LiBe⁶⁺ at a bond length of 1.5: bounding the mean square distance from the axis from both sides by a moment bootstrap

An electron moves around two fixed nuclei on the z axis: A, of charge 4, at z = −0.75, and B, of charge 3, at z = 0.75. Its distances are a from A and b from B. E is the ground-state energy. In atomic units, without the constant Coulomb energy between A and B,
  H = −∇²/2 + V, with V = −4/a − 3/b.
Take it as known from a trial state that E ≤ −10.02254. The trial state's other means are not bounds, however. The task is to bound the mean square distance from the axis in the exact state, without a basis set.

Use the prolate spheroidal coordinates λ = 2(a + b)/3 and μ = 2(a − b)/3, and let p = λ² − μ², so that λ ≥ 1, −1 ≤ μ ≤ 1 and V = 4μ/(3p) − 28λ/(3p). The lowest state is unique and has no nodes, so it is a function of λ and μ. With Δ = ∇²,
  |∇λ|² = 16(λ² − 1)/(9p), |∇μ|² = 16(1 − μ²)/(9p), ∇λ·∇μ = 0, Δλ = 32λ/(9p), Δμ = −32μ/(9p).
The quantity to bound is the mean of O = −9/16 + 9λ²/16 + 9μ²/16 − 9λ²μ²/16. In the trial state, which comes from a large variational calculation, this mean is about 0.124 (computed).

Let ψ be the lowest state, ⟨X⟩ the mean of X with weight |ψ|², and g = ∇ ln ψ. For any function f, ⟨f(H − E)⟩ = 0, which after integrating by parts reads
  ⟨f|g|²/2 + f(V − E) − Δf/4⟩ = 0.
For any vector field Y, integrating by parts gives
  ⟨Y·g + div Y/2⟩ = 0,
where div(h∇v) = ∇h·∇v + hΔv. Here Y and ∇f must stay bounded near the charges, have no jumps, and grow at most like a power, so that no boundary term is left. The bootstrap keeps a few of these identities, forgets that they come from a wave function, and allows any probability distribution of the configuration and of g that satisfies them. The bound is the most extreme mean of any allowed distribution. An identity that this distribution already satisfies can't improve it alone. One that it violates may not either, if other distributions tie with it. To prove a bound, add the identities with multipliers, so that f and Y become sums. Completing the square in g gives
  ⟨f(V − E) − Δf/4 + div Y/2 − |Y|²/(2f)⟩ ≤ 0, provided that f ≥ 0.
As f ≥ 0, this stays true with E raised to −10.02254. Call the function in these brackets U. Then if O + U ≥ C everywhere, ⟨O⟩ ≥ C, and if O − U ≤ C everywhere, ⟨O⟩ ≤ C. “Proved” means that this was verified rigorously for all configurations by Bernstein subdivision. Proved bounds are rounded outwards. Limits are for ε → 0⁺, and a vanishing probability can still add to a mean that is large there. The distributions are rounded, so they meet even the kept identities only to within about 3% of their terms.

Each round scans a list of 26 simple identities for single additions, taking each f with its matching Y. It also looks for groups, by adding all the identities up to some degree and, if they gain, dropping the least useful in turn. It sets aside additions that gain too little, are numerically doubtful, or would bring more than 6 new identities or 14 in all. Of the rest it keeps the one with the largest estimate of ln(old gap/new gap)/(n + 1), even if another has a better bound. Here n is the number of identities added, and the gap is to the trial state's mean of O. Any other additions shown are picked afterwards, and only if their bounds are worse and don't nearly tie. The tests on the distributions also come afterwards, and play no part in the choice.

First the lower bound. Start with (1) and (2):
  (1) f = 1: ⟨|g|²⟩/2 + 4⟨μ/p⟩/3 − 28⟨λ/p⟩/3 − E = 0.
  (2) Y = ∇λ: ⟨∇λ·g⟩ + 16⟨λ/p⟩/9 = 0.
These alone give nothing beyond the range of O itself (computed).

Round 1. Some of the candidate identities:
  (3) Y = ∇μ: ⟨∇μ·g⟩ − 16⟨μ/p⟩/9 = 0.
  (4) f = μ: ⟨μ|g|²⟩/2 + 8⟨μ/p⟩/9 − 28⟨λμ/p⟩/3 + 4⟨μ²/p⟩/3 − E⟨μ⟩ = 0.
  (5) f = μ²: ⟨μ²|g|²⟩/2 − 8⟨1/p⟩/9 + 8⟨μ²/p⟩/3 − 28⟨λμ²/p⟩/3 + 4⟨μ³/p⟩/3 − E⟨μ²⟩ = 0.
  (6) Y = μ∇λ: ⟨μ∇λ·g⟩ + 16⟨λμ/p⟩/9 = 0.
  (7) Y = μ∇μ: ⟨μ∇μ·g⟩ + 8⟨1/p⟩/9 − 8⟨μ²/p⟩/3 = 0.
  (8) Y = λμ∇μ: ⟨λμ∇μ·g⟩ + 8⟨λ/p⟩/9 − 8⟨λμ²/p⟩/3 = 0.
Adding identities to those kept so far would give (computed):
  (6): no gain (meaning under about 1% of what is left to gain)
  (3), (4), (5) and (7): ⟨O⟩ ≥ 0.053
  (4) and (6): no gain
  (8): no gain
Keep (3), (4), (5) and (7). Leaving one of them out would give, for example (computed):
  (3), (4) and (5) alone: no gain
  (3), (4) and (7) alone: no gain
With f = 0.04 − 0.0005μ + 0.035μ² and Y = 0.22∇λ + (0.05 − 0.15μ)∇μ, ⟨O⟩ ≥ 0.051 is proved.
One more round was tried, but did not end in a better proved bound.

Now the upper bound. Start with (1) and (2).
No bound is found with these alone, so the search first adds (9) and (10):
  (9) f = λ³: ⟨λ³|g|²⟩/2 + 8⟨λ/p⟩/3 − 16⟨λ³/p⟩/3 − 28⟨λ⁴/p⟩/3 + 4⟨λ³μ/p⟩/3 − E⟨λ³⟩ = 0.
  (10) Y = λ³∇λ: ⟨λ³∇λ·g⟩ + 40⟨λ⁴/p⟩/9 − 8⟨λ²/p⟩/3 = 0.
With f = 0.026λ³ − 0.02 and Y = (0.05 + 0.04λ³)∇λ, ⟨O⟩ ≤ 0.8 is proved.

Round 1. Some of the candidate identities:
  (11) f = λ: ⟨λ|g|²⟩/2 − 8⟨λ/p⟩/9 − 28⟨λ²/p⟩/3 + 4⟨λμ/p⟩/3 − E⟨λ⟩ = 0.
  (12) Y = λ∇λ: ⟨λ∇λ·g⟩ + 8⟨λ²/p⟩/3 − 8⟨1/p⟩/9 = 0.
Adding identities to those kept so far would give (computed):
  (8): ⟨O⟩ ≤ 0.29
  (11) and (12): ⟨O⟩ ≤ 0.38
  (4) and (6): ⟨O⟩ ≤ 0.77
  (12): ⟨O⟩ ≤ 0.75
  (7): ⟨O⟩ ≤ 0.30
Keep (8). With f = 0.051λ³ − 0.022 and Y = (0.009 + 0.14λ³)∇λ − 0.15λμ∇μ, ⟨O⟩ ≤ 0.293 is proved.
The allowed distribution with the largest ⟨O⟩ is about this one (computed), which no wave function has:
  probability 0.58 at λ = 1.143, μ = −0.91 (0.17 from A), with g = −4.03∇λ − 2.88∇μ
  probability 0.26 at λ = 1.7, μ = 0 (in the midplane), with g = −3.05∇λ
  probability 0.16 at λ = 1, μ = −0.81 (between A and B, 0.14 from A), with g = −5.14∇λ − 4.19∇μ

Round 2. Some of the candidate identities, tested on this distribution with E = −10.02254:
  (12) as above.
    Here the left side is −4.61 + 6.16 − 1.57 ≈ −0.02.
  (13) Y = λμ²∇λ: ⟨λμ²∇λ·g⟩ + 8⟨λ²μ²/p⟩/3 − 8⟨μ²/p⟩/9 = 0.
    Here the left side is −2.52 + 4.31 − 1.16 ≈ 0.63.
  (14) Y = λ∇μ: ⟨λ∇μ·g⟩ − 16⟨λμ/p⟩/9 = 0.
    Here the left side is −2.41 + 2.91 ≈ 0.50.
  (3) as above.
    Here the left side is −2.26 + 2.63 ≈ 0.37.
Adding identities to those kept so far would give (computed):
  (12): no gain
  (13): ⟨O⟩ ≤ 0.257
  (14): ⟨O⟩ ≤ 0.271
  (3): ⟨O⟩ ≤ 0.273
Keep (13). With f = 0.019 + 0.038λ³ and Y = (0.057 + 0.09λ³ + 0.1λμ²)∇λ − 0.2λμ∇μ, ⟨O⟩ ≤ 0.26 is proved.
The allowed distribution with the largest ⟨O⟩ is about this one (computed), which no wave function has:
  probability 0.32 at λ = 1.167, μ = −0.85 (0.24 from A), with g = −3.58∇λ − 2.5∇μ
  probability 0.27 at λ = 1, μ = −0.78 (between A and B, 0.17 from A), with g = −3.65∇λ − 2.74∇μ
  probability 0.21 at λ = 1.31, μ = −1 (on the axis, 0.23 from A), with g = −3.74∇λ − 2.51∇μ
  probability 0.2 at λ = 1.77, μ = −0.1 (1.3 from A), with g = −2.43∇λ − 0.15∇μ

Round 3. Some of the candidate identities, tested on this distribution with E = −10.02254:
  (12) as above.
    Here the left side is −4.22 + 5.53 − 1.38 ≈ −0.07.
  (3) as above.
    Here the left side is −1.95 + 2.25 ≈ 0.30.
  (7) as above.
    Here the left side is 1.55 + 1.38 − 2.87 ≈ 0.06.
  (4) as above.
    Here the left side is −6.5 − 1.1 + 13.3 + 1.4 − 7.1 ≈ 0.0.
  (6) as above.
    Here the left side is 2.44 − 2.54 ≈ −0.10.
Adding identities to those kept so far would give (computed):
  (12): ⟨O⟩ ≤ 0.253
  (3): ⟨O⟩ ≤ 0.240
  (7): ⟨O⟩ ≤ 0.208
  (4) and (6): ⟨O⟩ ≤ 0.251
Keep (7). With f = 0.0485λ³ − 0.035 and Y = (−0.16 + 0.14λ³ + 0.15λμ²)∇λ + (0.65μ − 0.68λμ)∇μ, ⟨O⟩ ≤ 0.21 is proved.
The allowed distribution with the largest ⟨O⟩ is about this one (computed), which no wave function has:
  probability 0.409 at λ = 1.213, μ = −0.86 (0.26 from A), with g = −4.35∇λ − 2.92∇μ
  probability 0.32 at λ = 1, μ = −0.79 (between A and B, 0.16 from A), with g = −5.45∇λ − 1.76∇μ
  probability 0.2 at λ = 1.63, μ = −0.2 (1.1 from A), with g = −2.61∇λ − 0.52∇μ
  probability 0.065 at λ = 1.29, μ = −1 (on the axis, 0.22 from A), with g = −4.83∇λ − 3.29∇μ
  probability 0.006 at λ = 1.09, μ = −1 (on the axis, 0.068 from A), with g = −6.65∇λ − 3.28∇μ

Round 4. Some of the candidate identities, tested on this distribution with E = −10.02254:
  (12) as above.
    Here the left side is −4.23 + 5.54 − 1.44 ≈ −0.13.
  (3) as above.
    Here the left side is −1.82 + 2.31 ≈ 0.49.
  (4) as above.
    Here the left side is −7.2 − 1.2 + 13.5 + 1.4 − 7.2 ≈ −0.7.
  (11) as above.
    Here the left side is 10.9 − 1.6 − 19.4 − 1.9 + 12.4 ≈ 0.4.
  (6) as above.
    Here the left side is 2.50 − 2.56 ≈ −0.06.
Adding identities to those kept so far would give (computed):
  (12): ⟨O⟩ ≤ 0.204
  (3): ⟨O⟩ ≤ 0.201
  (11) and (12): ⟨O⟩ ≤ 0.201
  (3), (4) and (6): ⟨O⟩ ≤ 0.180
Keep (3), (4) and (6). Leaving one of them out would give, for example (computed):
  (3) and (4) alone: ⟨O⟩ ≤ 0.195
  (3) and (6) alone: ⟨O⟩ ≤ 0.198
With f = 0.0413 − 0.054μ + 0.0435λ³ and Y = (0.088 − 0.15μ + 0.12λ³ + 0.15λμ²)∇λ + (0.15 + 0.3μ − 0.515λμ)∇μ, ⟨O⟩ ≤ 0.182 is proved.

Together, 0.051 ≤ ⟨O⟩ ≤ 0.182.